Testing eight moments of three boson modes

The a are boson annihilation operators. Does any state have these means?
  (a) ⟨a₁⟩ = 0.74, ⟨a₁†a₁⟩ = 1.24, ⟨a₂†a₂⟩ = 0.38, ⟨a₁a₂a₃⟩ = −0.1, ⟨a₂†a₁a₂⟩ = 0.54, ⟨a₁†a₁a₂a₃⟩ = 0, ⟨a₁†a₂†a₁a₂⟩ = 0.02, ⟨a₁†a₃†a₁a₃⟩ = 0.02
  (b) ⟨a₁⟩ = −0.05, ⟨a₁†a₁⟩ = 0.15, ⟨a₂†a₂⟩ = 0.35, ⟨a₁a₂a₃⟩ = −0.6, ⟨a₂†a₁a₂⟩ = −0.2, ⟨a₁†a₁a₂a₃⟩ = 0.4, ⟨a₁†a₂†a₁a₂⟩ = 0.15, ⟨a₁†a₃†a₁a₃⟩ = 0.55
  (c) ⟨a₁⟩ = 0.4, ⟨a₁†a₁⟩ = 0.3, ⟨a₂†a₂⟩ = 1.35, ⟨a₁a₂a₃⟩ = 0.3, ⟨a₂†a₁a₂⟩ = 0.4, ⟨a₁†a₁a₂a₃⟩ = 0.4, ⟨a₁†a₂†a₁a₂⟩ = 0.15, ⟨a₁†a₃†a₁a₃⟩ = 0.4
  (d) ⟨a₁⟩ = 0.44, ⟨a₁†a₁⟩ = 0.2, ⟨a₂†a₂⟩ = 0.2, ⟨a₁a₂a₃⟩ = 0, ⟨a₂†a₁a₂⟩ = −0.2, ⟨a₁†a₁a₂a₃⟩ = 0.2, ⟨a₁†a₂†a₁a₂⟩ = 0, ⟨a₁†a₃†a₁a₃⟩ = 0.2

(a) For A = x₁·a₂† + x₂·a₂†a₁ + x₃·a₁a₃ with real x, every state has ⟨A†A⟩ = xᵀMx ≥ 0. Here Mᵢⱼ is the real part of ⟨Oᵢ†Oⱼ⟩, for the operators O in A. The given means are real, so the adjoint of each operator has the same mean:
  M₁₁ = 1 + ⟨a₂†a₂⟩; M₁₂ = ⟨a₁⟩ + ⟨a₂†a₁a₂⟩; M₁₃ = ⟨a₁a₂a₃⟩
  M₂₂ = ⟨a₁†a₁⟩ + ⟨a₁†a₂†a₁a₂⟩; M₂₃ = ⟨a₁†a₁a₂a₃⟩
  M₃₃ = ⟨a₁†a₃†a₁a₃⟩
With the given numbers, M = [[1.38, 1.28, −0.1], [1.28, 1.26, 0], [−0.1, 0, 0.02]]. No principal 2 × 2 minor is negative. Completing squares,
  50xᵀMx = (−5x₁ + x₃)² + (4/11)(11x₁ + 16x₂)² − (331/11)x₂².

The squared forms are independent, so a negative coefficient makes xᵀMx negative for some x, and no state has these means. For example, A = a₂† − a₂†a₁ + a₁a₃ demands 1 − 2⟨a₁⟩ + ⟨a₁†a₁⟩ + ⟨a₂†a₂⟩ + 2⟨a₁a₂a₃⟩ − 2⟨a₂†a₁a₂⟩ − 2⟨a₁†a₁a₂a₃⟩ + ⟨a₁†a₂†a₁a₂⟩ + ⟨a₁†a₃†a₁a₃⟩ ≥ 0, but 1 − 2·0.74 + 1.24 + 0.38 + 2·(−0.1) − 2·0.54 + 0.02 + 0.02 = −0.1.

(b) With the given numbers, M = [[1.35, −0.25, −0.6], [−0.25, 0.3, 0.4], [−0.6, 0.4, 0.55]]. Completing squares,
  20xᵀMx = (1/6)(−5x₁ + 6x₂ + 8x₃)² + (1/3)(−16x₁ + x₃)² − (125/2)x₁².

No state has these means: A = a₂† − 3a₂†a₁ + 3a₁a₃ demands 1 − 6⟨a₁⟩ + 9⟨a₁†a₁⟩ + ⟨a₂†a₂⟩ + 6⟨a₁a₂a₃⟩ − 6⟨a₂†a₁a₂⟩ − 18⟨a₁†a₁a₂a₃⟩ + 9⟨a₁†a₂†a₁a₂⟩ + 9⟨a₁†a₃†a₁a₃⟩ ≥ 0, but 1 − 6·(−0.05) + 9·0.15 + 0.35 + 6·(−0.6) − 6·(−0.2) − 18·0.4 + 9·0.15 + 9·0.55 = −0.3.

(c) With the given numbers, M = [[2.35, 0.8, 0.3], [0.8, 0.45, 0.4], [0.3, 0.4, 0.4]]. Completing squares,
  20xᵀMx = (1/2)(3x₁ + 4x₂ + 4x₃)² + (10x₁ + x₂)² − (115/2)x₁².

No state has these means: A = a₂† − 3a₂†a₁ + 2a₁a₃ demands 1 − 6⟨a₁⟩ + 9⟨a₁†a₁⟩ + ⟨a₂†a₂⟩ + 4⟨a₁a₂a₃⟩ − 6⟨a₂†a₁a₂⟩ − 12⟨a₁†a₁a₂a₃⟩ + 9⟨a₁†a₂†a₁a₂⟩ + 4⟨a₁†a₃†a₁a₃⟩ ≥ 0, but 1 − 6·0.4 + 9·0.3 + 1.35 + 4·0.3 − 6·0.4 − 12·0.4 + 9·0.15 + 4·0.4 = −0.4.

(d) With the given numbers, M = [[1.2, 0.24, 0], [0.24, 0.2, 0.2], [0, 0.2, 0.2]]. Completing squares,
  25xᵀMx = 5(x₂ + x₃)² + (6/5)(5x₁ + x₂)² − (6/5)x₂².

No state has these means: A = a₂† − 3a₂†a₁ + 3a₁a₃ demands 1 − 6⟨a₁⟩ + 9⟨a₁†a₁⟩ + ⟨a₂†a₂⟩ + 6⟨a₁a₂a₃⟩ − 6⟨a₂†a₁a₂⟩ − 18⟨a₁†a₁a₂a₃⟩ + 9⟨a₁†a₂†a₁a₂⟩ + 9⟨a₁†a₃†a₁a₃⟩ ≥ 0, but 1 − 6·0.44 + 9·0.2 + 0.2 − 6·(−0.2) − 18·0.2 + 9·0.2 = −0.24.